Classical spins with Dzyaloshinskii–Moriya and single-ion terms on the simple cubic lattice, with J₁, D₁ and A

The infinite simple cubic lattice consists of the integer points (x, y, z), with metric R² = x² + y² + z². Each site has a classical unit vector S in three dimensions, and each pair of class 1 has the energy J₁ S·S′ + D₁ n·(S×S′). For the separation (x, y, z) from S to S′, n is the shortest integer vector along it. Each site adds A S_z².

class | R² | example | pairs per site
1 | 1 | (0,0,0) to (1,0,0) | 3

Bound the ground-state energy per site, E₀, for (J₁, D₁, A) = (−2, −2, −1), (−2, −1, 1), (2, −5, 2) and (1, 1, −1).

Decimal bounds are rounded outwards (lower ones down, upper ones up). Gaps come from the printed bounds.

The Luttinger–Tisza method relaxes |S| = 1 on every site to ⟨|S|²⟩ = 1 on average. The energy is then a quadratic form in Fourier modes, so E₀ ≥ min λ(k), where λ is the lowest eigenvalue of Λ = ½ Σ M e^(ik·r), summed over the separations r, with M the matrix of a bond S·MS′ (and twice the single-ion matrix at r = 0). Here k·r = ux + vy + wz. The nonzero upper entries are
Λ(x,x) = Λ(y,y) = J₁(cos u + cos v + cos w)
Λ(x,y) = D₁ i sin w
Λ(x,z) = −D₁ i sin v
Λ(y,z) = D₁ i sin u
Λ(z,z) = J₁(cos u + cos v + cos w) + A

Symmetric points of the zone, with some exact eigenvalues, are:
k₁ = (0°, 0°, 0°): 3J₁ (×2), 3J₁ + A
k₂ = (180°, 0°, 0°): J₁ (×2), J₁ + A
k₃ = (0°, 0°, 180°): J₁ (×2), J₁ + A
k₄ = (180°, 180°, 0°): −J₁ (×2), A − J₁
k₅ = (180°, 0°, 180°): −J₁ (×2), A − J₁
k₆ = (180°, 180°, 180°): −3J₁ (×2), A − 3J₁

For (−2, −2, −1), the largest singular value of M is √8 in class 1, and the single-ion term is at least −1, so term by term E₀ ≥ −3·√8 − 1 ≥ −9.49.
In floating point, λ = −7, −3, −3, 1, 1, 5 at the symmetric points. The least found is −7.4749, at k = (34°, 34°, 0°). A grid of N steps along each reciprocal period misses at most B(2π/N)²/8, where B sums bounds on Λ's second derivatives in those phases. With B = 12, the grids N = 8, 64, 8192 (refined only where needed, in interval arithmetic) have the least λ = −7.4142, −7.4749, −7.4749, and so prove E₀ ≥ −8.34, −7.490, −7.4750, in 0.6 s. The eigenvector there is elliptical, with axis ratio 0.73.
Coplanar spins, optimized in the 8-site cell with periods (1,0,0), (0,1,1), (0,4,−4) (directions not listed), have energies per site, coupling by coupling, of (−4.82004, −1.93615, −0.39442) and E ≤ −7.1506. Coplanar spins at azimuth k·r on the site at r, with k = (35.3°, 35.3°, 0°), all at polar angle 90° (as whenever none is given), turning right-handedly about (1,1,0) and averaged over a common phase, have energies (−5.26455, −1.63443, −1/2) and E ≤ −7.3989. So −7.4750 ≤ E₀ ≤ −7.3989. Relative to the size of the upper bound, the gaps were 28% (terms) and 1.0% (Luttinger–Tisza).

For (−2, −1, 1), the largest singular value of M is √5 in class 1, and the single-ion term is at least 0, so term by term E₀ ≥ −3·√5 ≥ −6.71.
Here λ = −6, −2, −2, 2, 2, 6 at the symmetric points. The least found is −6.2361, at k = (0°, 0°, 26.6°). With B = 9, the grids N = 8, 64, 8192 have the least λ = −6.1213, −6.2352, −6.23607, and so prove E₀ ≥ −6.82, −6.247, −6.2361, in 0.2 s.
Coplanar spins, optimized in the 8-site cell with periods (1,0,0), (0,1,0), (0,0,8) (directions not listed), have energies (−5.4142, −0.7071, 0) and E ≤ −6.1213. Coplanar spins with k = (0°, 0°, 26.6°), turning right-handedly about (0,0,1) and averaged over a common phase, have energies (−5.78831, −0.44776, 0) and E ≤ −6.2360. So −6.2361 ≤ E₀ ≤ −6.2360. The gaps were 7.6% (terms) and 0.0016% (Luttinger–Tisza, all from the grid and rounding).

For (2, −5, 2), the largest singular value of M is √29 in class 1, and the single-ion term is at least 0, so term by term E₀ ≥ −3·√29 ≥ −16.16.
Here λ = 6, 2, 2, −2, −2, −6 at the symmetric points. The least found is −9.9843, at k = (129.4°, 129.4°, 119°). With B = 21, the grids N = 8, 64, 8192 have the least λ = −9.8000, −9.9838, −9.98425, and so prove E₀ ≥ −11.5, −10.010, −9.9843, in 0.7 s. The eigenvector there is elliptical, with axis ratio 0.93.
Nearly coplanar spins with periods (1,0,1), (0,1,1), (1,1,−1), pointing along [777,40,628] at (0,0,0); [−59,−1563,−1246] at (1,0,0); [−1420,1409,−8] at (0,0,1), have energies (−2.99719, −7.43113, 0.52183) and E ≤ −9.9064. So −9.9843 ≤ E₀ ≤ −9.9064. The gaps were 63% (terms) and 0.79% (Luttinger–Tisza).

For (1, 1, −1), the largest singular value of M is √2 in class 1, and the single-ion term is at least −1, so term by term E₀ ≥ −3·√2 − 1 ≥ −5.25.
Here λ = 2, 0, 0, −2, −2, −4 at the symmetric points. The least found is −4.0981, at k = (150°, 150°, 180°). With B = 6, the grids N = 8, 64, 8192 have the least λ = −4.0731, −4.09717, −4.09808, and so prove E₀ ≥ −4.54, −4.1044, −4.0981, in 0.5 s. The eigenvector there is elliptical, with axis ratio 0.52.
Collinear spins with periods (1,1,0), (1,0,1), (0,1,1), pointing along [0,0,−1] at (0,0,0); [0,0,1] at (1,0,0), have energies (−3, 0, −1) and E = −4. So −4.0981 ≤ E₀ ≤ −4. The gaps were 31% (terms) and 2.5% (Luttinger–Tisza).